Bazley's projection for a perturbed oscillator in four dimensions

(a) A particle in four dimensions has H = −∇² + V with V = V₀ + P, V₀ = r²/4 and P = 2/(r² + 1) (ħ²/2m = 1). E₀ is its lowest energy with angular momentum ℓ = 2. Bound E₀ from below using only matrix elements of 1/P.
(b) As in (a), with ℓ = 3.

Bounds are rounded outwards (lower ones down, upper ones up). Gaps and percentages come from the rounded numbers as printed.

(a) Writing ψ = r²Yf(r), with Y a spherical harmonic, makes f a radial function in 8 dimensions, with ∇²f = f″ + 7f′/r and weight r⁷.

With V₀ alone the levels are eₙ = (1/2)(4n + 8), so E₀ ≥ 4. As P > 0, Cauchy–Schwarz gives P ≥ Σ|φᵢ⟩(M⁻¹)ᵢⱼ⟨φⱼ| over the first few eigenfunctions, with Mᵢⱼ = (φᵢ, φⱼ/P). This leaves all other levels unmoved. Here 1/P = r²/2 + 1/2. In units of ‖φ₀‖², integrals are averages over e^(−r²/2), with ⟨rⁿ⁺²⟩/⟨rⁿ⟩ = n + 8.

Start with φ₀ = e^(−r²/4):
  M₀₀ = ⟨1/2 + r²/2⟩ = 1/2 + 4 = 9/2
The lowest level moves to 4 + 2/9 = 38/9, which is under e₁ = 6 and so bounds E₀.

Add φ₁ = (1 − r²/8)e^(−r²/4), of energy 6 and squared norm 1/4:
  M₀₁ = ⟨1/2 + 7r²/16 − r⁴/16⟩ = 1/2 + 7/2 − 5 = −1
  M₁₁ = ⟨1/2 + 3r²/8 − 15r⁴/128 + r⁶/128⟩ = 1/2 + 3 − 75/8 + 15/2 = 13/8
On this span the operator is diag(e) + M⁻¹diag(‖φ‖²) = [[430/101, 4/101], [16/101, 624/101]]. Its characteristic equation 101E² − 1054E + 2656 = 0 has no root below 4.254, which is under e₂ = 8 and so bounds E₀.

Add φ₂ = (1 − r²/4 + r⁴/80)e^(−r²/4), of energy 8 and squared norm 1/10:
  M₀₂ = ⟨1/2 + 3r²/8 − 19r⁴/160 + r⁶/160⟩ = 1/2 + 3 − 19/2 + 6 = 0
  M₁₂ = ⟨1/2 + 5r²/16 − 53r⁴/320 + 27r⁶/1280 − r⁸/1280⟩ = 1/2 + 5/2 − 53/4 + 81/4 − 21/2 = −1/2
  M₂₂ = ⟨1/2 + r²/4 − 33r⁴/160 + 13r⁶/320 − 39r⁸/12800 + r¹⁰/12800⟩ = 1/2 + 2 − 33/2 + 39 − 819/20 + 84/5 = 17/20
On this span the operator is diag(e) + M⁻¹diag(‖φ‖²) = [[5790/1357, 68/1357, 16/1357], [272/1357, 8448/1357, 72/1357], [160/1357, 180/1357, 11058/1357]]. Its characteristic equation 1357E³ − 25296E² + 152044E − 293568 = 0 has no root below 4.2613, which is under e₃ = 10 and so bounds E₀.

Upper bound. Take f = (1 + r²)φ with φ = e^(−r²/3), where the prefactor cancels the denominator of P. Averaging over the normalized φ², ⟨rⁿ⁺²⟩/⟨rⁿ⟩ = 3(n + 8)/4, so ⟨r²⟩ = 6, ⟨r⁴⟩ = 45 and ⟨r⁶⟩ = 405. Then
  norm = ⟨r⁴ + 2r² + 1⟩ = 45 + 12 + 1 = 58
  kinetic = ⟨4r⁶/9 − 16r⁴/9 + 16r²/9⟩ = 180 − 80 + 32/3 = 332/3
  potential = ⟨r⁶/4 + r⁴/2 + 9r²/4 + 2⟩ = 405/4 + 45/2 + 27/2 + 2 = 557/4
and E₀ ≤ (332/3 + 557/4)/58 = 2999/696 < 4.3090.

So 4.2613 ≤ E₀ ≤ 4.3090, a gap of 18% of the shift that P causes (0.265). Numerically (uncertified) E₀ ≈ 4.26512. On the same scale the lower bounds 4.0000, 4.2222, 4.2540 and 4.2613 miss it by 100%, 16%, 4.2% and 1.4%, and the upper by 17%.

(b) Writing ψ = r³Yf(r), with Y a spherical harmonic, makes f a radial function in 10 dimensions, with ∇²f = f″ + 9f′/r and weight r⁹.

With V₀ alone the levels are eₙ = (1/2)(4n + 10), so E₀ ≥ 5. Here 1/P = r²/2 + 1/2. In units of ‖φ₀‖², integrals are averages over e^(−r²/2), with ⟨rⁿ⁺²⟩/⟨rⁿ⟩ = n + 10.

Start with φ₀ = e^(−r²/4):
  M₀₀ = ⟨1/2 + r²/2⟩ = 1/2 + 5 = 11/2
The lowest level moves to 5 + 2/11 = 57/11, which is under e₁ = 7 and so bounds E₀.

Add φ₁ = (1 − r²/10)e^(−r²/4), of energy 7 and squared norm 1/5:
  M₀₁ = ⟨1/2 + 9r²/20 − r⁴/20⟩ = 1/2 + 9/2 − 6 = −1
  M₁₁ = ⟨1/2 + 2r²/5 − 19r⁴/200 + r⁶/200⟩ = 1/2 + 4 − 57/5 + 42/5 = 3/2
On this span the operator is diag(e) + M⁻¹diag(‖φ‖²) = [[151/29, 4/145], [4/29, 1037/145]]. Its characteristic equation 145E² − 1792E + 5399 = 0 has no root below 5.2049, which is under e₂ = 9 and so bounds E₀.

Add φ₂ = (1 − r²/5 + r⁴/120)e^(−r²/4), of energy 9 and squared norm 1/15:
  M₀₂ = ⟨1/2 + 2r²/5 − 23r⁴/240 + r⁶/240⟩ = 1/2 + 4 − 23/2 + 7 = 0
  M₁₂ = ⟨1/2 + 7r²/20 − 163r⁴/1200 + 11r⁶/800 − r⁸/2400⟩ = 1/2 + 7/2 − 163/10 + 231/10 − 56/5 = −2/5
  M₂₂ = ⟨1/2 + 3r²/10 − 103r⁴/600 + 2r⁶/75 − 47r⁸/28800 + r¹⁰/28800⟩ = 1/2 + 3 − 103/5 + 224/5 − 658/15 + 84/5 = 19/30
On this span the operator is diag(e) + M⁻¹diag(‖φ‖²) = [[11609/2227, 76/2227, 16/2227], [380/2227, 16007/2227, 88/2227], [240/2227, 264/2227, 20333/2227]]. Its characteristic equation 2227E³ − 47949E² + 335557E − 761659 = 0 has no root below 5.2097, which is under e₃ = 11 and so bounds E₀.

Upper bound. Take f = (1 + r²)φ with φ = e^(−r²/3), where the prefactor cancels the denominator of P. Averaging over the normalized φ², ⟨rⁿ⁺²⟩/⟨rⁿ⟩ = 3(n + 10)/4, so ⟨r²⟩ = 15/2, ⟨r⁴⟩ = 135/2 and ⟨r⁶⟩ = 2835/4. Then
  norm = ⟨r⁴ + 2r² + 1⟩ = 135/2 + 15 + 1 = 167/2
  kinetic = ⟨4r⁶/9 − 16r⁴/9 + 16r²/9⟩ = 315 − 120 + 40/3 = 625/3
  potential = ⟨r⁶/4 + r⁴/2 + 9r²/4 + 2⟩ = 2835/16 + 135/4 + 135/8 + 2 = 3677/16
and E₀ ≤ (625/3 + 3677/16)/(167/2) = 21031/4008 < 5.2473.

So 5.2097 ≤ E₀ ≤ 5.2473, a gap of 18% of the shift that P causes (0.212). Numerically (uncertified) E₀ ≈ 5.21195. On the same scale the lower bounds 5.0000, 5.1818, 5.2049 and 5.2097 miss it by 100%, 14%, 3.3% and 1.1%, and the upper by 17%.